A sum of squares for two coupled anharmonic coordinates

(a) A particle in two dimensions has H = −∇² + V with V = 9y⁴ + 9xy² + 9x² + y²/2 (ħ²/2m = 1). E₀ is its lowest energy. Enclose E₀ between a sum of squares and a Gaussian.
(b) As in (a), with V = 9y⁴ + 9xy² + 9x² + 2y².
(c) As in (a), with V = 9y⁴ + 9xy² + 9x² + 4y².

Bounds are rounded outwards (lower ones down, upper ones up). Gaps and percentages come from the rounded numbers as printed.

(a) For any real vector field W, H = ΣAᵢ†Aᵢ + U with Aᵢ = ∂ᵢ + Wᵢ and U = V + div W − |W|². So E₀ ≥ min U.

W = (2x, 2y) has div W = 4 and |W|² = 4x² + 4y², so
  U = 9y⁴ + 9xy² + 5x² − 7y²/2 + 4
    = 9(y² + x/2 − 7/36)² + (11/4)(x + 7/22)² + 1339/396
and E₀ ≥ 1339/396 > 3.381.

W = (5x/2 + 1/3, 2y) has div W = 9/2 and |W|² = 25x²/4 + 4y² + 5x/3 + 1/9, so
  U = 9y⁴ + 9xy² + 11x²/4 − 7y²/2 − 5x/3 + 79/18
    = 9(y² + x/2 − 7/36)² + (1/2)(x + 1/12)² + 1165/288
and E₀ ≥ 1165/288 > 4.045.

W = (3y²/2 + 3x, 2y) has div W = 5 and |W|² = 9y⁴/4 + 9xy² + 9x² + 4y², so
  U = 27y⁴/4 − 7y²/2 + 5
    = (27/4)(y² − 7/27)² + 491/108
and E₀ ≥ 491/108 > 4.546.

Upper bound. Let ψ² be Gaussian with variances (α, β) and mean (x₀, 0), so that its kinetic energy is 1/(4α) + 1/(4β). Here ⟨V⟩ = 27β² + 9x₀β + 9x₀² + 9α + β/2. With α = 1/6, β = 1/6 and x₀ = −1/12, E₀ ≤ (3/2 + 3/2) + (3/4 − 1/8 + 25/16 + 1/12) = 253/48 < 5.271.

So 4.546 ≤ E₀ ≤ 5.271, a gap of 14% of the zero-point energy. Numerically (uncertified) E₀ ≈ 5.1859. On the same scale the lower bounds 3.381, 4.045 and 4.546 miss it by 35%, 22% and 12%, and the upper by 1.6%.

(b) W = (2x, 2y) has div W = 4 and |W|² = 4x² + 4y², so
  U = 9y⁴ + 9xy² + 5x² − 2y² + 4
    = 9(y² + x/2 − 1/9)² + (11/4)(x + 2/11)² + 376/99
and E₀ ≥ 376/99 > 3.797.

W = (5x/2, 3y/2) has div W = 4 and |W|² = 25x²/4 + 9y²/4, so
  U = 9y⁴ + 9xy² + 11x²/4 − y²/4 + 4
    = 9(y² + x/2 − 1/24)² + (1/2)(x + 3/8)² + y²/2 + 501/128
and E₀ ≥ 501/128 > 3.914.

W = (31x/12 + 7/24, 9y/4) has div W = 29/6 and |W|² = 961x²/144 + 81y²/16 + 217x/144 + 49/576, so
  U = 9y⁴ + 9xy² + 335x²/144 − 49y²/16 − 217x/144 + 2735/576
    = 9(y² + x/2 − 17/96)² + (11/144)(x + 25/44)² + y²/8 + 150083/33792
and E₀ ≥ 150083/33792 > 4.441.

W = (7y²/8 + 23x/8 + 1/8, 9y/4) has div W = 41/8 and |W|² = 49y⁴/64 + 161xy²/32 + 529x²/64 + 169y²/32 + 23x/32 + 1/64, so
  U = 527y⁴/64 + 127xy²/32 + 47x²/64 − 105y²/32 − 23x/32 + 327/64
    = (527/64)(y² + 127x/527 − 109/527)² + (135/527)(x + 287/1440)² + y²/8 + 72913/15360
and E₀ ≥ 72913/15360 > 4.746.

Upper bound. Here ⟨V⟩ = 27β² + 9x₀β + 9x₀² + 9α + 2β. With α = 1/6, β = 1/6 and x₀ = −1/12, E₀ ≤ (3/2 + 3/2) + (3/4 − 1/8 + 25/16 + 1/3) = 265/48 < 5.521.

So 4.746 ≤ E₀ ≤ 5.521, a gap of 14% of the zero-point energy. Numerically (uncertified) E₀ ≈ 5.4470. On the same scale the lower bounds 3.797, 3.914, 4.441 and 4.746 miss it by 30%, 28%, 18% and 13%, and the upper by 1.4%.

(c) W = (9x/4, 9y/4) has div W = 9/2 and |W|² = 81x²/16 + 81y²/16, so
  U = 9y⁴ + 9xy² + 63x²/16 − 17y²/16 + 9/2
    = 9(y² + x/2 − 1/16)² + (27/16)(x + 1/6)² + y²/16 + 1131/256
and E₀ ≥ 1131/256 > 4.41.

W = (31x/12 + 5/24, 5y/2) has div W = 61/12 and |W|² = 961x²/144 + 25y²/4 + 155x/144 + 25/576, so
  U = 9y⁴ + 9xy² + 335x²/144 − 9y²/4 − 155x/144 + 2903/576
    = 9(y² + x/2 − 1/8)² + (11/144)(x + 7/22)² + 10331/2112
and E₀ ≥ 10331/2112 > 4.89.

W = (y² + 29x/10 + 1/10, 13y/5) has div W = 11/2 and |W|² = y⁴ + 29xy²/5 + 841x²/100 + 174y²/25 + 29x/50 + 1/100, so
  U = 8y⁴ + 16xy²/5 + 59x²/100 − 74y²/25 − 29x/50 + 549/100
    = 8(y² + x/5 − 37/200)² + (27/100)(x + 1/45)² + 78241/15000
and E₀ ≥ 78241/15000 > 5.21.

Upper bound. Here ⟨V⟩ = 27β² + 9x₀β + 9x₀² + 9α + 4β. With α = 1/6, β = 1/6 and x₀ = −1/15, E₀ ≤ (3/2 + 3/2) + (3/4 − 1/10 + 77/50 + 2/3) = 1757/300 < 5.86.

So 5.21 ≤ E₀ ≤ 5.86, a gap of 11% of the zero-point energy. Numerically (uncertified) E₀ ≈ 5.769. On the same scale the lower bounds 4.41, 4.89 and 5.21 miss it by 24%, 15% and 9.7%, and the upper by 1.6%.